SU(2) electrons at fillings 2/5, 4/5 and 5/3 of graphene's N = 2 Landau level, with Rytova–Keldysh screening

Electrons with two degenerate flavours on the infinite plane are confined to graphene's N = 2 Landau level, with ν particles per flux quantum. Lengths are in magnetic lengths ℓ, and energies in e²/ℓ. The sheet is polarizable, with screening length 1.5. The pair potential is v(r) = ∫₀^∞ exp(−z) dz/√(r² + 2.25z²), with transform v̂(k) = 2π/(k(1 + 1.5k)). The level's form factor is F = 1 − (3/4)x + (1/16)x², with x = k². We bound ε, the least interaction energy per particle less the uniform mean field, over all flavour states, in this projected model.

Bounds are rounded outwards: lower ones and their terms down, and upper ones (the trial states' energies) up. Gaps and percentages come from the printed numbers.

The guiding centres Rⱼ have a structure factor s = ⟨|Σⱼ exp(ik·Rⱼ)|²⟩/N ≥ 0, averaged over angles and without the mean density's peak. Write x = k² and [f] = ∫s f exp(−x/2) dx. A particle has on average aₘ = 2ν − 2(−1)ᵐ + [Lₘ] ≥ 0 partners of relative angular momentum m, with Laguerre's Lₘ(x). Swapping a pair's flavours gives −(−1)ᵐ, so the SU(2) generators' structure factor, also nonnegative, has moments [Lₘ]′ = 3 − (3/2)aₘ for even m and −3 + (1/2)aₘ for odd m. Pairs of holes can't be negative in number either, so aₘ ≥ 12 − 12/ν for odd m and 4 − 4/ν for even m. With U = (1 − (3/4)x + (1/16)x²)² v̂/(4π), ε = ε₀ + [U]/2, where ε₀ = −½∫U exp(−x/2) dx = −0.215733, rounded down. Since s ≥ 0, any W ≤ U has [W] ≤ [U], and any Y ≥ 0 has [Y] ≥ 0. A certificate is a W whose moment the constraints bound from below. Interval arithmetic proves each inequality for all x > 0.

ν = 2/5.
W = 0.014545L₀ + 0.00916L₂ + 0.00834L₃ + 0.00416L₄ + 0.00073L₅ = 0.036935 − 0.06363x + 0.06644x²/2 − 0.03228x³/6 + 0.00781x⁴/24 − 0.00073x⁵/120 ≤ U
Y = 0.00001L₀ ≥ 0

x | 0.5 | 1 | 1.6 | 2.4 | 4 | 7.5 | 9.6 | 17.2
U | 0.1408 | 0.0195 | 0.0002 | 0.0188 | 0.0625 | 0.0440 | 0.0055 | 0.7251
W | 0.0128 | 0.0015 | 0.0002 | 0.0115 | 0.0467 | 0.0439 | −0.0043 | 0.7177
Y | 0.00001 | 0.00001 | 0.00001 | 0.00001 | 0.00001 | 0.00001 | 0.00001 | 0.00001

So [W] − [Y]′ = 0.03756 − 0.07387ν + 0.01456a₀ + 0.00916a₂ + 0.00834a₃ + 0.00416a₄ + 0.00073a₅, and ε ≥ −0.21574 + 0.00400 = −0.21174.

ν = 4/5. No short certificate was found that gains much.

ν = 5/3.
W = 0.015985L₀ + 0.00996L₂ + 0.00941L₃ + 0.00487L₄ + 0.00102L₅ = 0.041245 − 0.07273x + 0.07761x²/2 − 0.03909x³/6 + 0.00997x⁴/24 − 0.00102x⁵/120 ≤ U
Y = 0.00001L₀ ≥ 0

x | 0.5 | 1 | 1.6 | 2.5 | 4 | 6.8 | 9.5 | 15.6
U | 0.1408 | 0.0195 | 0.0002 | 0.0220 | 0.0625 | 0.0572 | 0.0068 | 0.3719
W | 0.0138 | 0.0012 | 0.0002 | 0.0156 | 0.0519 | 0.0571 | −0.0075 | 0.3662
Y | 0.00001 | 0.00001 | 0.00001 | 0.00001 | 0.00001 | 0.00001 | 0.00001 | 0.00001

So [W] − [Y]′ ≥ 0.002648 + 0.016(a₀ − 8/5) + 0.00996(a₂ − 8/5) + 0.00941(a₃ − 24/5) + 0.00487(a₄ − 8/5) + 0.00102(a₅ − 24/5), and ε ≥ −0.215733 + 0.001324 = −0.214409.

Upper bounds come from Hartree–Fock states with full flavours and one partly filled. Uniform occupation f of a flavour gives its particles fε₀.

State | ν = 2/5 | ν = 4/5 | ν = 5/3
uniform occupation | −0.0862 | −0.1725 | −0.18696
stripes | −0.1884 (period 5.6) | −0.2036 (period 5.9) | −0.20925 (period 5.6)
triangular Wigner crystal | −0.1864 | −0.2088 (of holes) | −0.20991 (of holes)
triangular crystal of 2-particle bubbles | −0.1944 | −0.2041 (of holes) | −0.21109 (of holes)
triangular crystal of 3-particle bubbles | −0.1899 | −0.1945 (of holes) | −0.20870 (of holes)
triangular crystal of 4-particle bubbles | −0.1786 | – | −0.20481 (of holes)

Optimized lower bounds follow, first from the pair constraints up to a given m, and last with one group of them left out.

Constraints | ν = 2/5 | ν = 4/5 | ν = 5/3 | Time
s ≥ 0 alone | −0.2158 | −0.2158 | −0.21574 | –
m ≤ 1 | −0.2158 | −0.2158 | −0.21574 | 0.06 s
m ≤ 3 | −0.2146 | −0.2158 | −0.21532 | 0.07 s
m ≤ 5 | −0.2117 | −0.2158 | −0.21441 | 0.09 s
m ≤ 7 | −0.2117 | −0.2158 | −0.21441 | 0.1 s
m ≤ 11 | −0.2117 | −0.2158 | −0.21439 | 0.2 s
m ≤ 15 | −0.2117 | −0.2158 | −0.21439 | 0.3 s
m ≤ 19 | −0.2117 | −0.2158 | −0.21439 | 0.3 s
m ≤ 19 without aₘ ≥ 0 | −0.2158 | −0.2158 | −0.21439 | –
m ≤ 19 without the flavour channel | −0.2117 | −0.2158 | −0.21439 | –
m ≤ 19 without hole pairs | – | – | −0.21574 | –

With gaps relative to the best trial energy:
At ν = 2/5, −0.2117 ≤ ε ≤ −0.1944 (8.9%); at maximal polarization, the pair constraints of the one partly filled flavour give ε ≥ −0.2111.
At ν = 4/5, −0.2158 ≤ ε ≤ −0.2088 (3.4%); at maximal polarization, the pair constraints of the one partly filled flavour give ε ≥ −0.2122.
At ν = 5/3, −0.21439 ≤ ε ≤ −0.21109 (1.6%); at maximal polarization, the pair constraints of the one partly filled flavour give ε ≥ −0.21436.

The first amplitudes at the relaxations' optima are uncertified, and 0 means under 0.0005. They're left out for ν = 4/5.

m | 0 | 1 | 2 | 3 | 4 | 5 | 6 | 7
pseudopotential Vₘ | 0.379 | 0.317 | 0.295 | 0.266 | 0.239 | 0.215 | 0.197 | 0.183
ν = 2/5: aₘ with pair constraints | 0 | 1.23 | 0 | 0 | 0 | 0 | 2.72 | 3.95
in the best trial state | 0 | 1.14 | 0 | 0.86 | 0 | 1.68 | 0 | 2.07
ν = 5/3: aₘ with pair constraints | 1.60 | 4.95 | 1.60 | 4.80 | 1.60 | 4.80 | 1.67 | 6.04